Conditions for an energy difference from 2-RDM bounds: 11 electrons in 8 orbitals of the isocyanato radical with its C–O bond stretched to 2.35 Å

The isocyanato radical (CNO, SMILES [N]=C=O), with its C–O bond stretched from 1.16 to 2.35 Å. It lies along z. Bond lengths in Å: N–C 1.20. We keep 11 electrons in 8 localized ROHF/cc-pVDZ orbitals of the doublet, and freeze the other 10. Filled in the mean field: 1 = s(O), 2 = sp(C), 3 = πx(N–C), 4 = px(O), 5 = py(O). Half filled: 6 = πy(N–C). Empty: 7 = πx*(N–C), 8 = pz(O).

H = Σ h_pq E_pq + ½ Σ (pq|rs)(E_pq E_rs − δ_qr E_ps), where E_pq = a_p†a_q + b_p†b_q, and a and b annihilate up and down electrons. Our bounds are for this finite model, defined by these rounded integrals, with h_pq = h_qp, (pq|rs) = (qp|rs) = (rs|pq) and all others zero. Repulsion integrals under 3 were replaced by their mean field. All energies are in millihartree.
h11 = −5842, h22 = −3975, h33 = −3352, h44 = −5160, h55 = −5157, h66 = −3332, h77 = −3214, h88 = −5195, h12 = −69, h18 = −161, h28 = −248, h34 = −8, h37 = 260, h47 = −82, h56 = 51
(11|11) = 801, (11|22) = 280, (11|33) = 169, (11|44) = 769, (11|55) = 768, (11|66) = 166, (11|77) = 197, (11|88) = 762, (22|22) = 632, (22|33) = 378, (22|44) = 274, (22|55) = 274, (22|66) = 366, (22|77) = 474, (22|88) = 312, (33|33) = 549, (33|44) = 168, (33|55) = 168, (33|66) = 512, (33|77) = 515, (33|88) = 185, (44|44) = 796, (44|55) = 716, (44|66) = 165, (44|77) = 195, (44|88) = 711, (55|55) = 794, (55|66) = 166, (55|77) = 195, (55|88) = 710, (66|66) = 571, (66|77) = 481, (66|88) = 181, (77|77) = 546, (77|88) = 218, (88|88) = 785
(12|12) = 5, (14|14) = 157, (15|15) = 157, (18|18) = 153, (23|23) = 23, (26|26) = 19, (27|27) = 64, (28|28) = 35, (36|36) = 24, (37|37) = 145, (45|45) = 40, (48|48) = 39, (58|58) = 39, (67|67) = 14, (78|78) = 3
(11|12) = 3, (11|28) = 87, (11|37) = −32, (11|47) = 25, (11|56) = −18, (22|18) = 46, (22|28) = −75, (22|34) = 3, (22|37) = −117, (22|47) = −7, (22|56) = 6, (33|12) = −3, (33|18) = 20, (33|28) = −46, (33|34) = −3, (33|37) = 62, (33|47) = −9, (33|56) = 8, (44|12) = 3, (44|18) = 5, (44|28) = 79, (44|37) = −31, (44|47) = 26, (44|56) = −17, (55|12) = 3, (55|18) = 5, (55|28) = 79, (55|37) = −31, (55|47) = 23, (55|56) = −19, (66|12) = −3, (66|18) = 19, (66|28) = −44, (66|34) = −3, (66|37) = 67, (66|47) = −8, (66|56) = 9, (77|12) = −4, (77|18) = 27, (77|28) = −62, (77|37) = −7, (77|47) = −9, (77|56) = 8, (88|12) = 5, (88|18) = 9, (88|28) = 84, (88|37) = −39, (88|47) = 21, (88|56) = −16
(12|18) = 26, (12|28) = 3, (14|17) = 7, (14|23) = 4, (14|27) = −6, (14|48) = 3, (15|16) = −5, (15|26) = 3, (15|58) = 3, (18|37) = −7, (23|27) = −37, (23|38) = −5, (23|78) = 8, (24|27) = −4, (24|48) = 7, (25|26) = 3, (25|58) = 7, (26|68) = −4, (27|38) = 7, (27|78) = −14, (28|37) = 19, (28|47) = 5, (28|56) = −4, (34|37) = −4, (36|67) = 6

Let Δ be the energy of the lowest quartet with 11 electrons less that of the lowest doublet with 11, which is a spin gap within these orbitals. The difference of two lower bounds only estimates Δ. A rigorous window takes each lower bound against the other state's upper bound, so its width is the sum of the two gaps. Which conditions narrow it? The variational 2-RDM (two-electron reduced density matrix) lower bound, or bootstrap, is a semidefinite program. Its unknowns are the one- and two-body moments (expectation values), and it minimizes ⟨H⟩ under conditions that the true state meets. The moments that it finds, the minimizer, need not be those of any state. They can be taken real, and averaged over spin rotations and the changes of orbitals' signs that leave H unchanged. For an open shell, averaging over rotations makes the program smaller but the bound weaker. We start with the sum rules ⟨N⟩ = 11, ⟨E_pq N⟩ = 11⟨E_pq⟩ and ⟨S²⟩ = ¾ for the doublet, or ⟨N⟩ = 11, ⟨E_pq N⟩ = 11⟨E_pq⟩ and ⟨S²⟩ = 15/4 for the quartet, and with ⟨O†O⟩ ≥ 0 for every O that removes two electrons (the P condition), adds two (Q) or moves one (G). At each step we try further conditions, going on to larger ones, up to a limit, if none gains much. We shortlist them by their results, and from that list keep for both states the cheapest that narrows the window at least nine tenths as much as the best. Where a cost differs between the states we give the larger.

For orbital 1, say, α1 = a1†a1, β1 = b1†b1, α1′ = 1 − α1, n1 = E11, m1 = 2 − n1, q1 = n1 − 1, S1 is its spin, and z1, s1 and d1 project on zero, single and double occupation. Numbers are computed in floating point unless they are called proved. Proved bounds are rounded outwards. Unproved energies and gains can be off by 1 in their last digit, as we round them so that they add up. Working uses the printed numbers, an expectation value given without working uses the unrounded moments, and a 0 may be a small number rounded.

The upper bounds come from trial states. Their main configurations are given as the number of electrons in each orbital, with their weights rounded down.
With 11 electrons, the lowest doublet eigenvector is at −29051.376, with 22221101 96.5%, 22021121 2.5%, 20221121 0.34%, 22222001 0.23%, 22121111 0.07%, 21121112 0.04%.
With 11 electrons, the lowest quartet eigenvector is at −29051.034, with 22212101 96.6%, 22012121 2.5%, 20212121 0.34%, 21211202 0.12%, 22112111 0.08%, 21112112 0.05%.
They put Δ at 0.342.

Step 1. P, Q and G leave gaps of 15.854 and 14.516. So the difference of the two lower bounds has an error of +1.338, and the window on Δ has width 30.370.

We look at the doublet. We show a few of the moments, rounded, in units of 10⁻³. We mostly pick ones that differ a lot from the trial state's, or that a test below depends on.
moment | meaning | trial state | minimizer
d7 | πx*(N–C) doubly occupied | 29 | 48
m4 | holes in px(O) | 0 | 432
q5 | excess electrons in py(O) | 2 | 348
q6 | excess electrons in πy(N–C) | −2 | 260
m3q6 | holes in πx(N–C) times excess electrons in πy(N–C) | 0 | 160
S2·S7 | spin correlation of sp(C) and πx*(N–C) | 0 | 8
E73 | an electron from πx(N–C) to πx*(N–C) | −8 | −61
Against the trial state, the minimizer changes the terms of H that move no electrons by +43.95. Among the others, it saves most on moving an electron from πx(N–C) to πx*(N–C) (−18.34), then an electron from sp(C) to pz(O) (−18.20), then a pair from πx(N–C) to πx*(N–C) (−7.90).

To find the numbered tests, we scan thousands of simple inequalities at the minimizer, and pick a few that it breaks, favouring short ones with a large estimated gain.

(1) X = q6 + n7 − m3, the electrons in πx(N–C), πy(N–C) and πx*(N–C) less 3, takes integer values, so X² ≥ X.
⟨X⟩ = ⟨q6 + n7 − m3⟩ = 260 + 104 − 163 = 201
⟨X²⟩ = ⟨1 + m3 + n7 + 2 z3 − s6 + 2 d7 − 2 m3q6 − 2 m3n7 + 2 q6n7⟩ = 1000 + 163 + 104 + 2(41) − 736 + 2(48) − 2(160) − 2(188) + 2(62) = 137
⟨½X(X − 1)⟩ = ½(137) − ½(201) = −32, which is impossible. The trial state gives 6.2.

(2) The spin of sp(C) can couple to πx*(N–C) only while that holds one electron, and S2·S7 is −¾ in a singlet and ¼ in a triplet. So S2·S7 ≤ ¼ s7.
⟨¼ s7 − S2·S7⟩ = ¼(7) − 8 = −6.25, which is impossible. The trial state gives 0.3.

We look at the quartet.
moment | meaning | trial state | minimizer
d7 | πx*(N–C) doubly occupied | 29 | 47
m5 | holes in py(O) | 2 | 352
s6 | πy(N–C) singly occupied | 998 | 734
S6·S7 | spin correlation of πy(N–C) and πx*(N–C) | 0 | 12
E82 | an electron from sp(C) to pz(O) | −8 | 92
Against the trial state, the minimizer changes the terms of H that move no electrons by +31.31. Among the others, it saves most on moving an electron from sp(C) to pz(O) (−13.20), then an electron from πx(N–C) to πx*(N–C) (−12.73), then a pair from πx(N–C) to πx*(N–C) (−6.00).

(3) W = S3·S7 − S6·S7 vanishes unless πx*(N–C) has an unpaired electron. If only orbital 3 has one too, W ≥ −¾, and if only 6 has, W ≥ −¼. If both have, W is 0 in the quartet and ±½√3 in the doublets. So, rounding down, W ≥ −⅞ s7.
⟨⅞ s7 + S3·S7 − S6·S7⟩ = ⅞(6) + (−8) − 12 = −14.75, which is impossible. The trial state gives 1.8.

Erdahl's T1 condition is ⟨O†O + OO†⟩ ≥ 0 for any sum O of products of three annihilators. The three-body terms cancel. T2 is like T1, but for products of a creator followed by two annihilators. Braces limit O to some orbitals. Three sets in braces give the orbitals for each of O's three factors. Doublet or quartet limits O to that spin. We can ask that a few orbitals have a positive reduced density matrix, with only the electron numbers and spins that the other orbitals can complete. Its higher moments are new unknowns, shared with any other condition on those orbitals.
A condition's cost is its number of Lagrange multipliers: one for an equation or inequality, and r(r + 1)/2 for each spin block with r rows, which makes 6304 for P, Q and G. Its gain is the rise in the bound when we add it and solve again.
To search for good orbitals for a type of condition, we estimate the gains of many choices for one state, solve with up to three of the most promising, and list the best for that state. Other candidates may just take the orbitals of a numbered test. In all we solve with 12 conditions, and list 9.
condition | cost | doublet's gain | quartet's gain | error | width
(2) alone | 1 | 0.440 | 0.287 | +1.185 | 29.643
(3) alone | 1 | 0.326 | 0.533 | +1.545 | 29.511
(1) for every choice of orbitals | 56 | 2.110 | 3.430 | +2.658 | 24.830
(2) for every choice of orbitals | 56 | 0.667 | 0.934 | +1.605 | 28.769
density matrix of {3,6,7} | 104 | 7.602 | 8.563 | +2.299 | 14.205
quartet T2 on {2,3,7,8} | 300 | 1.862 | 1.607 | +1.083 | 26.901
quartet T2 on {2,3,4,7}†{2,4,7,8}{3,4,7,8} | 820 | 2.330 | 1.760 | +0.768 | 26.280
T1 on {2,3,6,7,8} | 875 | 4.212 | 4.813 | +1.939 | 21.345
doublet T2 on {3,4,7}†{3,7}{2,5,6,8} | 1176 | 1.925 | 2.074 | +1.487 | 26.371
We keep the density matrix of {3,6,7}, and the gaps become 8.252 and 5.953. The window is narrower, but the two errors cancel less well than before.

Step 2. The doublet has the larger gap. The unit is now 10⁻⁴.
moment | meaning | trial state | minimizer
m4 | holes in px(O) | 2 | 2824
q5 | excess electrons in py(O) | 22 | 2455
m4n7 | holes in px(O) times electrons in πx*(N–C) | 2 | 612
S4·S7 | spin correlation of px(O) and πx*(N–C) | −2 | −299
E73 | an electron from πx(N–C) to πx*(N–C) | −79 | −313

The negative eigenvalues of the whole T1 matrix, over spin orbitals, add up to −2825 in those units, with most weight on products of the orbitals 347 (28%), 367 (15%), 357 (13%) and 237 (9%). Those of T2 add up to −16770, led by 5†56 (5%), 6†68 (5%), 7†67 (5%) and 7†47 (5%).

(4) This tests the spins and occupations of πx(N–C), px(O) and πx*(N–C) with the T1 operators u = a3a4b7 and v = a3b4a7, writing (u,v) for ⟨u†v + vu†⟩.
(u,u) = ⟨α3α4β7 + α3′α4′β7′⟩ = ⟨β7 + α3′α4′ − α3′β7 − α4′β7⟩ = 416 + 66 − 317 − 53 = 112
(v,v) = ⟨α3β4α7 + α3′β4′α7′⟩ = ⟨α7 + α3′β4′ − α3′α7 − β4′α7⟩ = 416 + 42 − 366 − 53 = 39
(u,v) = ⟨−a4†b7†b4a7⟩ = −199
For O = u + v, (O,O) = 112 + 39 + 2(−199) = −247, which is impossible. The trial state gives 81. Mixing in 247/328 ≈ 75% of the trial state would repair it, so alone it can close at most that much of the gap.

(5) The spin of πx*(N–C) can't pair fully with πx(N–C) and px(O) at once. They have spin j ≤ 1, and its product with a spin ½ is at least −(j + 1)/2. So S7·(S3 + S4) ≥ −s7.
⟨s7 + S3·S7 + S4·S7⟩ = 111 + (−74) + (−299) = −262, which is impossible. The trial state gives 11.9.

We solve with 13 conditions, and list 9.
condition | cost | doublet's gain | quartet's gain | error | width
(4) alone | 1 | 0.202 | 0.000 | +2.097 | 14.003
(5) alone | 1 | 0.532 | 0.001 | +1.768 | 13.672
T1 on {3,4,7} | 37 | 0.239 | 0.032 | +2.092 | 13.934
density matrix of {3,4,7} | 104 | 0.813 | 0.576 | +2.062 | 12.816
T1 on {2,3,4,7} | 220 | 0.421 | 0.754 | +2.632 | 13.030
quartet T2 on {2,3,4,7} | 300 | 0.647 | 0.164 | +1.816 | 13.394
quartet T2 on {3,4,5,6,7,8}†{2,4,7}{3,4,7} | 666 | 0.828 | 0.115 | +1.586 | 13.262
density matrix of {2,3,4,7} | 847 | 1.793 | 2.133 | +2.639 | 10.279
T2 on {3,5,6,7}†{3,7}{2,7,8} | 1200 | 0.734 | 1.086 | +2.651 | 12.385
We keep the density matrix of {2,3,4,7}, and the gaps become 6.459 and 3.820. The window is narrower, but the two errors cancel less well than before.

Step 3. The doublet has the larger gap.
moment | meaning | trial state | minimizer
m4 | holes in px(O) | 2 | 2416
q5 | excess electrons in py(O) | 22 | 2069
s5 | py(O) singly occupied | 9972 | 7926
m2q6 | holes in sp(C) times excess electrons in πy(N–C) | 3 | 481
E73 | an electron from πx(N–C) to πx*(N–C) | −79 | −327

(6) X = β6 + α7 − α2′ − α3′ takes integer values, so X(X − 1) ≥ 0.
⟨½X(X − 1)⟩ = ⟨α2′ + α3′ + α2′α3′ − α2′β6 − α2′α7 − α3′β6 − α3′α7 + β6α7⟩ = 268 + 386 + 42 − 258 − 99 − 259 − 343 + 229 = −34, which is impossible. The trial state gives 10.3. So alone it can close at most 34/44.3 ≈ 77% of the gap.

(7) W = 3 S5·S6 − 5 S5·S8 vanishes unless py(O) has an unpaired electron. If only orbital 6 has one too, W ≥ −9/4, and if only 8 has, W ≥ −5/4. If both have, W is −½ in the quartet and −3 or 4 in the doublets. So W ≥ −3 s5.
⟨3 s5 + 3 S5·S6 − 5 S5·S8⟩ = 3(7926) + 3(−5440) − 5(1968) = −2382, which is impossible. The trial state gives 2245.

We solve with 11 conditions, and list 7.
condition | cost | doublet's gain | quartet's gain | error | width
(6) alone | 1 | 0.307 | 0.008 | +2.340 | 9.964
density matrix of {5,6,8} | 104 | 0.364 | 0.074 | +2.349 | 9.841
quartet T2 on {2,5,6,8} | 300 | 0.253 | 0.050 | +2.436 | 9.976
density matrix of {2,3,6,7} | 847 | 1.852 | 1.009 | +1.796 | 7.418
density matrix of {2,3,7,8} | 847 | 2.085 | 1.967 | +2.521 | 6.227
T1 on {3,4,5,6,7} | 875 | 0.217 | 0.021 | +2.443 | 10.041
T2 on {2,5,6}†{2,5,8}{2,6,8} | 1074 | 0.263 | 0.242 | +2.618 | 9.774
We keep the density matrix of {2,3,7,8}, and the gaps become 4.374 and 1.853.

Step 4. The doublet has the larger gap.
moment | meaning | trial state | minimizer
m4 | holes in px(O) | 2 | 1821
q5 | excess electrons in py(O) | 22 | 1564
m2q6 | holes in sp(C) times excess electrons in πy(N–C) | 3 | 274
m4q5 | holes in px(O) times excess electrons in py(O) | 0 | 1597
E73 | an electron from πx(N–C) to πx*(N–C) | −79 | −241

(8) X = m4 − q5, or 3 less the electrons in px(O) and py(O), takes integer values, so X² ≥ X.
⟨X⟩ = ⟨m4 − q5⟩ = 1821 − 1564 = 257
⟨X²⟩ = ⟨1 + m4 + 2 z4 − s5 − 2 m4q5⟩ = 10000 + 1821 + 2(2) − 8431 − 2(1597) = 200
⟨½X(X − 1)⟩ = ½(200) − ½(257) = −28.5, which is impossible. The trial state gives 24.9. So alone it can close at most 28.5/53.4 ≈ 53% of the gap.

(9) X = α6 + α7 − α2′ − α3′ takes integer values, so X(X − 1) ≥ 0.
⟨½X(X − 1)⟩ = ⟨α2′ + α3′ + α2′α3′ − α2′α6 − α2′α7 − α3′α6 − α3′α7 + α6α7⟩ = 156 + 380 + 29 − 145 − 65 − 254 − 301 + 176 = −24, which is impossible. The trial state gives 1.1.

T2′ extends T2 by letting each of its two squares add its own single annihilators, on any of the same orbitals, to O.
We solve with 26 conditions, and list 11. From a long list like this one we also drop some at random, but never the best of all for that state.
condition | cost | doublet's gain | quartet's gain | error | width
(9) alone | 1 | 0.205 | 0.000 | +2.316 | 6.022
(8) alone | 1 | 0.022 | 0.000 | +2.499 | 6.205
density matrix of {4,5} | 15 | 0.022 | 0.000 | +2.499 | 6.205
T1 on {3,5,6,7} | 220 | 0.148 | 0.000 | +2.373 | 6.079
doublet T2 on {5,6}†{7,8}{1,2,3,8} | 465 | 0.073 | 0.190 | +2.638 | 5.964
density matrix of {4,5,6,8} | 847 | 1.188 | 0.183 | +1.516 | 4.856
density matrix of {2,3,6,7} | 847 | 1.251 | 0.475 | +1.745 | 4.501
doublet T2 on {3,5,6,7,8}†{7,8}{3,5,6,8} | 2850 | 0.081 | 0.072 | +2.512 | 6.074
T2′ on {4,5,6,8} | 2928 | 0.298 | 0.029 | +2.252 | 5.900
T2′ on {3,4,5,6,7,8}†{6,7}{3,5,6,8} | 6156 | 0.202 | 0.078 | +2.397 | 5.947
T1 on {2,3,4,5,6,7,8} | 6958 | 0.210 | 0.011 | +2.322 | 6.006
We keep the density matrix of {2,3,6,7}, and the gaps become 3.123 and 1.378.

Step 5. The doublet has the larger gap.
moment | meaning | trial state | minimizer
m4 | holes in px(O) | 2 | 1587
q5 | excess electrons in py(O) | 22 | 1507
S5·S7 | spin correlation of py(O) and πx*(N–C) | 0 | −150
E73 | an electron from πx(N–C) to πx*(N–C) | −79 | −149
E65n7 | an electron from py(O) to πy(N–C), times electrons in πx*(N–C) | 28 | −255

(10) The spin of πx*(N–C) can't pair fully with px(O) and py(O) at once. They have spin j ≤ 1. So S7·(S4 + S5) ≥ −s7.
⟨s7 + S4·S7 + S5·S7⟩ = 61 + (−35) + (−150) = −124, which is impossible. The trial state gives 13.

(11) This tests the amplitude for moving an electron from py(O) to πy(N–C) with the T1 operators u = a3b6a7, v = a3b5a7 and w = b3a5a7.
(u,u) = ⟨α3β6α7 + α3′β6′α7′⟩ = ⟨α3′ − α3′β6 − α3′α7 + β6α7⟩ = 332 − 201 − 278 + 179 = 32
(v,v) = ⟨α3β5α7 + α3′β5′α7′⟩ = ⟨α3′ − α3′β5 − α3′α7 + β5α7⟩ = 332 − 108 − 278 + 258 = 204
(w,w) = ⟨β3α5α7 + β3′α5′α7′⟩ = ⟨β3′ − β3′α5 − β3′α7 + α5α7⟩ = 332 − 108 − 265 + 158 = 117
(u,v) = ⟨−b6†b5α3′ + b6†b5α7⟩ = −127 + (−87) = −214
(u,w) = ⟨−a3†b6†b3a5⟩ = 73
(v,w) = ⟨−a3†b5†b3a5⟩ = −182
For O = 6u + 5v + 2w, (O,O) = 36(32) + 25(204) + 4(117) + 60(−214) + 24(73) + 20(−182) = −8008, which is impossible. The trial state gives 1557.

We solve with 12 conditions, and list 8.
condition | cost | doublet's gain | quartet's gain | error | width
(10) alone | 1 | 0.010 | 0.000 | +1.735 | 4.491
(10) for every choice of orbitals | 168 | 0.024 | 0.000 | +1.721 | 4.477
T2 on {4,5,6}†{3}{4,6,7} | 216 | 0.246 | 0.026 | +1.525 | 4.229
T1 on {3,5,6,7} | 220 | 0.335 | 0.000 | +1.410 | 4.166
doublet T2 on {3,4,5,7}†{6,7}{3,4,5,6} | 1830 | 0.371 | 0.048 | +1.422 | 4.082
quartet T2 on {3,4,5,6,7,8} | 4095 | 0.460 | 0.000 | +1.285 | 4.041
quartet T2 on {2,4,5,6,8}†{2,3,5,6,7,8}{3,4,5,6,7,8} | 5565 | 0.488 | 0.000 | +1.257 | 4.013
doublet T2 on {4,5,7,8}†{3,7,8}{2,3,4,5,7,8} | 5886 | 0.010 | 0.095 | +1.830 | 4.396
We keep quartet T2 on {3,4,5,6,7,8}, and the gaps become 2.663 and 1.378.

Step 6. The doublet has the larger gap.
moment | meaning | trial state | minimizer
m4 | holes in px(O) | 2 | 2190
q5 | excess electrons in py(O) | 22 | 2127
E82 | an electron from sp(C) to pz(O) | −186 | 70
E65m3 | an electron from py(O) to πy(N–C), times holes in πx(N–C) | 23 | 365
E63E35 | electrons from πx(N–C) to πy(N–C) and from py(O) to πx(N–C) | 13 | 270

(12) This tests the amplitude for moving an electron from py(O) to πy(N–C) with the T1 operators u = a3a5a7 and v = a3a6a7.
(u,u) = ⟨α3α5α7 + α3′α5′α7′⟩ = ⟨α3′ − α3′α5 − α3′α7 + α5α7⟩ = 356 − 235 − 275 + 218 = 64
(v,v) = ⟨α3α6α7 + α3′α6′α7′⟩ = ⟨α3′ − α3′α6 − α3′α7 + α6α7⟩ = 356 − 228 − 275 + 175 = 28
(u,v) = ⟨−a6†a5α3′ + a6†a5α7⟩ = −106 + (−8) = −114
For O = u + v, (O,O) = 64 + 28 + 2(−114) = −136, which is impossible. The trial state gives 42.

We solve with 12 conditions, and list 7.
condition | cost | doublet's gain | quartet's gain | error | width
T1 on {3,5,6,7} | 220 | 0.124 | 0.000 | +1.161 | 3.917
density matrix of {3,5,6,7} | 847 | 0.543 | 0.146 | +0.888 | 3.352
doublet T2 on {2,5,6,8}†{2,8}{2,5,6,8} | 1176 | 0.066 | 0.063 | +1.282 | 3.912
quartet T2 on {2,4,5,6,8} | 1275 | 0.149 | 0.000 | +1.136 | 3.892
quartet T2 on {1,2,8}†{1,3,4,5,7,8}{2,3,4,5,7,8} | 2016 | 0.071 | 0.023 | +1.237 | 3.947
quartet T2 on {1,2,3,4,7,8} | 4095 | 0.104 | 0.063 | +1.244 | 3.874
T2 on {1,2,3,4,5,6,7,8}†{2}{3,4,5,6,7,8} | 5832 | 0.140 | 0.049 | +1.194 | 3.852
We keep the density matrix of {3,5,6,7}, and the gaps become 2.120 and 1.232.

For comparison, P, Q and G would leave 10.123 and 8.648 with all of T1 at a cost of 15792, or 3.052 and 5.626 with all of T2′ at a cost of 164856.

For the member of the multiplet with Sz = S, which S₊ annihilates, instead of the average over rotations, P, Q and G alone would cost 18200 and leave an energy gap of 11.572 for the doublet and 2.150 for the quartet.

For the conditions that we kept, the Lagrange multipliers write H as a constant plus terms with nonnegative expectation values (a sum-of-squares certificate, too long to print). Rounding them and the trial states, checking in exact arithmetic and rounding the result outwards proves −29053.496 ≤ E(doublet) ≤ −29051.375 and −29052.267 ≤ E(quartet) ≤ −29051.033.
So −0.892 ≤ Δ ≤ 2.463.